Carrying a T2′ certificate to a new geometry: the methylperoxyl radical, in 6-31G

The methylperoxyl radical (CH₃O₂, SMILES CO[O], with its heavy atoms numbered from the left). Its nuclei are fixed at these points, in Å:
C −0.025 0.159 −1.09
O2 0.048 −0.508 0.151
O3 −0.013 0.269 1.195
H4 0.039 −0.62 −1.847
H5 −0.967 0.71 −1.179
H6 0.799 0.872 −1.196
We keep 19 electrons in 30 localized ROHF/6-31G orbitals of the doublet, and freeze 6 core electrons. Filled in Hartree–Fock: 1 = σ(C–O2), 2 = σ(C–H4), 3 = σ(C–H5), 4 = σ(C–H6), 5 = sp(O2), 6 = σ(O2–O3), 7 = π(O2–O3), 8 = s(O3), 9 = p(O3). Half filled: 10 = π*(O2–O3). Empty: 11 = σ*(C–O2), 12 = σ*(C–H4), 13 = σ*(C–H5), 14 = σ*(C–H6), 15 = σ*(O2–O3). Outer (empty, and beyond the valence shells): 16–19 = s, px, py, pz on C; 20–23 = s, px, py, pz on O2; 24–27 = s, px, py, pz on O3; 28 = s on H4; 29 = s on H5; 30 = s on H6.

At each geometry H is the Hamiltonian in its own such orbitals, defined by its integrals rounded to doubles, and E₀ is its lowest doublet energy, in this finite basis and not the continuum. Energies are in millihartree, measured from −189.11733 hartree. Hartree–Fock means the solution that our iterations reach, which need not be the lowest. Bounds are proved, rounding errors included, and other numbers are only computed. The bounds are rounded outwards, and the windows between them come from the printed numbers. A solve can stop short of its optimum, usually by under 0.1 millihartree, so two solves of the same program can differ slightly.

A lower bound L comes from a semidefinite program that writes H − L as a sum of squares, plus terms that vanish at this electron number and spin. The P, Q and G conditions supply the squares O†O in which O is a sum of terms a_p a_q (P), of terms a†_p a†_q (Q), or of terms a†_p a_q and a constant (G). The T2′ condition supplies (C + u)†(C + u) + (C + v)(C + v)†, whose three-body parts cancel. Here C is a sum of cubic terms a†_p a_q a_r, and u and v are sums of single annihilators. We take the state with S_z = S, and use the terms of T2′ that change S_z by ½. The dual program minimizes the energy over one- and two-electron density matrices that give the vanishing terms a zero mean and no allowed square a negative one. No real state need have these relaxed density matrices.

Upper bounds come from selected-CI trial states of up to about 2 million determinants. For each state we try two or more choices of orbitals and starting point, suggested by a rough solve with T2′, and keep the most promising. The number in brackets after each upper bound is the state's second-order perturbation correction, which estimates how far the bound is from the truth, unless the search has missed a lower state. Where a second-order correction has too many terms to sum, we estimate it from a random sample of them. Here Hartree–Fock gives 0.0, and E₀ ≤ −343.3 (−6.4). P, Q and G give E₀ ≥ −448.7, a window of 105.4, and adding T2′ gives E₀ ≥ −353.1, a window of 9.8.

We now move the nuclei, and try to reuse that certificate. Its coefficients refer to orbitals, so we first rotate the new Hartree–Fock orbitals, among those of equal occupation, to overlap the old ones as well as they can, comparing their coefficients on symmetrically orthogonalized atomic orbitals. The old relaxed density matrices still satisfy every condition, so their energy with the new H is a ceiling on any of these lower bounds. We try these ways.
- Unchanged: keep the old Q, G and T2′ squares, and charge each pair of electrons the lowest eigenvalue of what is left of H.
- Fixed T2′ squares: multiply their sum by θ, and solve the cheaper program for new P, Q and G squares.
- Repaired: adjust all the old coefficients by least squares until the identity holds. The first 20 steps also penalize the squares' mean at the old density matrices.
- Warm start: take some steps of an iterative solver from the old squares and density matrices, and then make the identity exact, raising the penalty on its error over 120 more steps before a final least-squares repair.
- Cold start: do the same from Hartree–Fock.

C–H6 goes from 1.09 Å to 1.30 Å, where the nuclei that differ from the full geometry above are at H6 0.953 1.005 −1.216.
The least singular value of the orbitals' overlap is 1.00. Among the largest changes, the spin-averaged Fock matrix has f(14,14) going from 591 to 426, f(14,30) going from 394 to 301 and f(4,4) going from −707 to −627, and the repulsion has (4,4|4,4) going from 690 to 621, (4,4|14,14) going from 634 to 594 and (4,4|11,11) going from 441 to 414.
Hartree–Fock gives 21.8, and the ceiling is −335.0. A new trial state gives E₀ ≤ −327.2 (−6.9).
way | E₀ ≥ | window
unchanged | −11700 | about 11000
P, Q and G alone | −435.1 | about 110
fixed T2′ squares, θ = 0.5 | −388.0 | 60.8
fixed T2′ squares, θ = 0.8 | −440 | about 110
repaired | −339.0 | 11.8
warm start, 20 steps | −337.5 | 10.3
cold start, 20 steps | −342.4 | 15.2
warm start, 60 steps | −337.5 | 10.3
cold start, 60 steps | −338.6 | 11.4
converged | −337.5 | 10.3

C–H6 goes from 1.09 Å to 1.55 Å, where the nuclei that differ from the full geometry above are at H6 1.142 1.169 −1.24.
The least singular value of the orbitals' overlap is 0.98. Among the largest changes, the spin-averaged Fock matrix has f(14,14) going from 591 to 304, f(14,30) going from 394 to 232 and f(4,4) going from −707 to −550, and the repulsion has (4,4|4,4) going from 690 to 557, (4,4|14,14) going from 634 to 552 and (4,4|11,11) going from 441 to 386.
Hartree–Fock gives 68.9, and the ceiling is −288.3. A new trial state gives E₀ ≤ −288.8 (−7.6).
way | E₀ ≥ | window
unchanged | −23200 | about 23000
P, Q and G alone | −401 | about 110
fixed T2′ squares, θ = 0.5 | −417 | about 130
fixed T2′ squares, θ = 0.2 | −385.4 | 96.6
repaired | −319.8 | 31.0
warm start, 20 steps | −300.2 | 11.4
cold start, 20 steps | −305.2 | 16.4
warm start, 60 steps | −300.0 | 11.2
cold start, 60 steps | −301.3 | 12.5
converged | −300.0 | 11.2

C–H6 goes from 1.09 Å to 1.90 Å, where the nuclei that differ from the full geometry above are at H6 1.405 1.396 −1.274.
The least singular value of the orbitals' overlap is 0.97. Among the largest changes, the spin-averaged Fock matrix has f(14,14) going from 591 to 217, f(4,4) going from −707 to −471 and f(14,30) going from 394 to 200, and the repulsion has (4,4|4,4) going from 690 to 495, (4,4|14,14) going from 634 to 505 and (4,4|11,11) going from 441 to 355.
Hartree–Fock gives 134.8, and the ceiling is −220.5. A new trial state gives E₀ ≤ −239.9 (−7.7).
way | E₀ ≥ | window
unchanged | −33900 | about 34000
P, Q and G alone | −358 | about 120
fixed T2′ squares, θ = 0.5 | −527 | about 290
fixed T2′ squares, θ = 0.2 | −369 | about 130
repaired | −345.6 | about 110
warm start, 20 steps | −253.8 | 13.9
cold start, 20 steps | −259.7 | 19.8
warm start, 60 steps | −253.4 | 13.5
cold start, 60 steps | −255.2 | 15.3
converged | −252.9 | 13.0